Stability against breakup of charges (−1, +3, −1, −1) of masses (5, 1.5, 1, 1) in a plane

Four point charges move in a continuous plane, with H = Σ pᵢ²/2mᵢ + Σᵢ<ⱼ qᵢqⱼ/rᵢⱼ and ħ = 1. Particles 1 to 4 have charges −1, +3, −1, −1 and masses 5, 1.5, 1, 1. E is the bottom of the spectrum, at zero total momentum, with identical particles symmetric in space. Labels such as 12 name groups of particles. Is there a bound state, and by how much?

All bounds are rounded outwards (lower ones down, upper ones up). Percentages come from the printed numbers and, except the first trial function's, are rounded down.

By the HVZ theorem the continuum starts at the lowest breakup into two fragments. A trial energy proves binding only against lower bounds on those. A fragment with no attraction counts as 0, and a pair with attraction −g/r and ν = 1/mᵢ + 1/mⱼ has −2g²/ν. Triples are bounded below by a verified local energy (Barta) or by their pairs. Upper bounds come from Gaussians or from their own breakups. Rounded outwards:
12: g = 3, ν = 13/15, energy [−20.770, −20.769]
23, 24: g = 3, ν = 5/3, energy −10.8
123, 124: [−27.566, −27.465], at least 32% below its pair 12
234: [−18.038, −17.943], at least 66% below its pair 23

The breakups, up to symmetry, are:
fragments | their charges | energy
123 + 4 | +1, −1 | [−27.566, −27.465]
12 + 34 | +2, −2 | [−20.770, −20.769]
234 + 1 | +1, −1 | [−18.038, −17.943]
13 + 24 | −2, +2 | −10.8
134 + 2 | −3, +3 | 0
The lowest is 123 + 4. If the lowest breakup has oppositely charged fragments, their 1/r tail binds them. Here every breakup is of that type. So the system is bound whatever a trial function gives.

A first trial function is exp(−Σ aᵢⱼrᵢⱼ²), with a₁₂ = 18, a₂₃ = a₂₄ = 1.8 and the rest zero. Its kinetic energy is Σaν ≈ (18 × 13/15 + 2 × 1.8 × 5/3) ≈ 21.6. Each ⟨1/r⟩ is √(2π/Ω), where Ω is the pair's resistance in a network of conductances aᵢⱼ: Ω₁₂ = 0.05556, Ω₁₃ = Ω₁₄ = 0.6111, Ω₂₃ = Ω₂₄ = 0.5556, Ω₃₄ = 1.111. The potential energy is −3 × 10.63 + 2 × 3.207 − 6 × 3.363 + 2.378 ≈ −43.3. The total, about −21.7, is 21% short of −27.566.

Sums of such Gaussians, symmetrized and with every aᵢⱼ locally optimized as a random search adds terms, under a growing cap on their widths, give in ball arithmetic the upper bounds U. Margins are relative, and rounded down.
Gaussians | U | margin below −27.566 | below −27.465 (no proof) | seconds
1 | −24.0 | −13.0% | −12.7% | 0.01
3 | −29.0 | 5.20% | 5.58% | 0.04
8 | −30.4 | 10.2% | 10.6% | 0.2
20 | −30.736 | 11.4% | 11.9% | 0.7
60 | −30.798 | 11.7% | 12.1% | 2.1
200 | −30.802 | 11.7% | 12.1% | 8.6

U first passes −27.566 with three Gaussians. The system is bound, by at least 3.23. A separate splitting of H into triples gives E ≥ −31.65, so the binding energy is at most 4.19.

In the last trial state (⟨1/r⟩ is rounded so as to raise the energy, and ⟨r⟩ is uncertified):
pairs | qᵢqⱼ | ⟨1/r⟩ | ⟨r⟩ | ⟨r⟩ of the pair alone
12 | −3 | 13.575 | 0.148 | 0.144
13, 14 | +1 | 4.5547 | 0.394 | –
23, 24 | −3 | 5.4894 | 0.383 | 0.278
34 | +1 | 2.9507 | 0.563 | –